Sobolev-type inequalities for a quadratic-plus-quartic potential in three dimensions

(a) A particle in three dimensions has H = −∇² + V with V = r⁴/4 + r²/2 (ħ²/2m = 1). E₀ is its lowest energy with angular momentum ℓ = 1. Bound E₀ from below by integrals over the classically allowed region.
(b) As in (a), with V = r⁴/4 + 4r².

Bounds are rounded outwards (lower ones down, upper ones up), and integrals are rounded up. Gaps and percentages come from the rounded numbers as printed.

(a) Writing ψ = rYf(r), with Y a spherical harmonic, makes f a radial function in 5 dimensions, with ∇²f = f″ + 4f′/r and weight r⁴.

On the line, a well −v binds with energy at most κ², where κ^(2p − 1) = Cₚ∫vᵖ, C₁ = 1/2, C₂ = 3/16 and C₃ = 5/36 (Keller's sharp form of Sobolev's inequality). In the variable ln r, H ≥ μ says that the well r²(μ − V) binds with κ ≤ 3/2. V increases, so for μ = V(R) it is enough that Cₚ∫r^(2p − 1)(μ − V)ᵖ dr over (0, R) is at most (3/2)^(2p − 1).

With r = Rs, μ − V = a(1 − s⁴) + b(1 − s²), where a = R⁴/4 and b = R²/2. Let Iₚ = ∫r^(2p − 1)(μ − V)ᵖ over (0, R).

I₁ = R²(a/3 + b/4) = R⁶/12 + R⁴/8. At R = 1.69, with each term rounded up, that is at most 1.942 + 1.02 = 2.962, within the allowed 3, so E₀ ≥ (1/4)·1.69⁴ + (1/2)·1.69² > 3.467.

I₂ = R⁴(a²/12 + 7ab/60 + b²/24) = R¹²/192 + 7R¹⁰/480 + R⁸/96. At R = 1.85, with each term rounded up, that is at most 8.38 + 6.85 + 1.43 = 16.66, within the allowed 18, so E₀ ≥ (1/4)·1.85⁴ + (1/2)·1.85² > 4.639.

I₃ = R⁶(8a³/315 + 29a²b/560 + ab²/28 + b³/120) = R¹⁸/2520 + 29R¹⁶/17920 + R¹⁴/448 + R¹²/960. At R = 1.82, with each term rounded up, that is at most 19.05 + 23.46 + 9.77 + 1.38 = 53.66, within the allowed 2187/40, so E₀ ≥ (1/4)·1.82⁴ + (1/2)·1.82² > 4.399.

Upper bound. The mean energy of any trial state is at least E₀. The state f = e^(−ar²/2) has ⟨rⁿ⁺²⟩/⟨rⁿ⟩ = (n + 5)/(2a), and kinetic energy 5a/2. So ⟨H⟩ = 5a/2 + 35/(16a²) + 5/(4a), which has a minimum near a = 1.34, and a = 4/3 gives E₀ ≤ 10/3 + 315/256 + 15/16 = 4225/768 < 5.502.

So 4.639 ≤ E₀ ≤ 5.502, a gap of 16% of the height above the bottom of the well. Numerically (uncertified) E₀ ≈ 5.4759. On the same scale the lower bounds 3.467, 4.639 and 4.399 miss it by 37%, 15% and 20%, and the upper by 0.48%.

(b) With r = Rs, μ − V = a(1 − s⁴) + b(1 − s²), where a = R⁴/4 and b = 4R².

I₁ = R²(a/3 + b/4) = R⁶/12 + R⁴. At R = 1.25, with each term rounded up, that is at most 0.318 + 2.442 = 2.76, within the allowed 3, so E₀ ≥ (1/4)·1.25⁴ + 4·1.25² = 7025/1024 > 6.860.

I₂ = R⁴(a²/12 + 7ab/60 + b²/24) = R¹²/192 + 7R¹⁰/60 + 2R⁸/3. At R = 1.44, with each term rounded up, that is at most 0.42 + 4.48 + 12.33 = 17.23, within the allowed 18, so E₀ ≥ (1/4)·1.44⁴ + 4·1.44² > 9.369.

I₃ = R⁶(8a³/315 + 29a²b/560 + ab²/28 + b³/120) = R¹⁸/2520 + 29R¹⁶/2240 + R¹⁴/7 + 8R¹²/15. At R = 1.4, with each term rounded up, that is at most 0.17 + 2.82 + 15.88 + 30.24 = 49.11, within the allowed 2187/40, so E₀ ≥ (1/4)·1.4⁴ + 4·1.4² = 22001/2500 > 8.800.

Upper bound. The state f = e^(−ar²/2) has ⟨rⁿ⁺²⟩/⟨rⁿ⟩ = (n + 5)/(2a), and kinetic energy 5a/2. So ⟨H⟩ = 5a/2 + 35/(16a²) + 10/a, which has a minimum near a = 2.19, and a = 9/4 gives E₀ ≤ 45/8 + 35/81 + 40/9 = 6805/648 < 10.502.

So 9.369 ≤ E₀ ≤ 10.502, a gap of 11% of the height above the bottom of the well. Numerically (uncertified) E₀ ≈ 10.4948. On the same scale the lower bounds 6.860, 9.369 and 8.800 miss it by 35%, 11% and 16%, and the upper by 0.069%.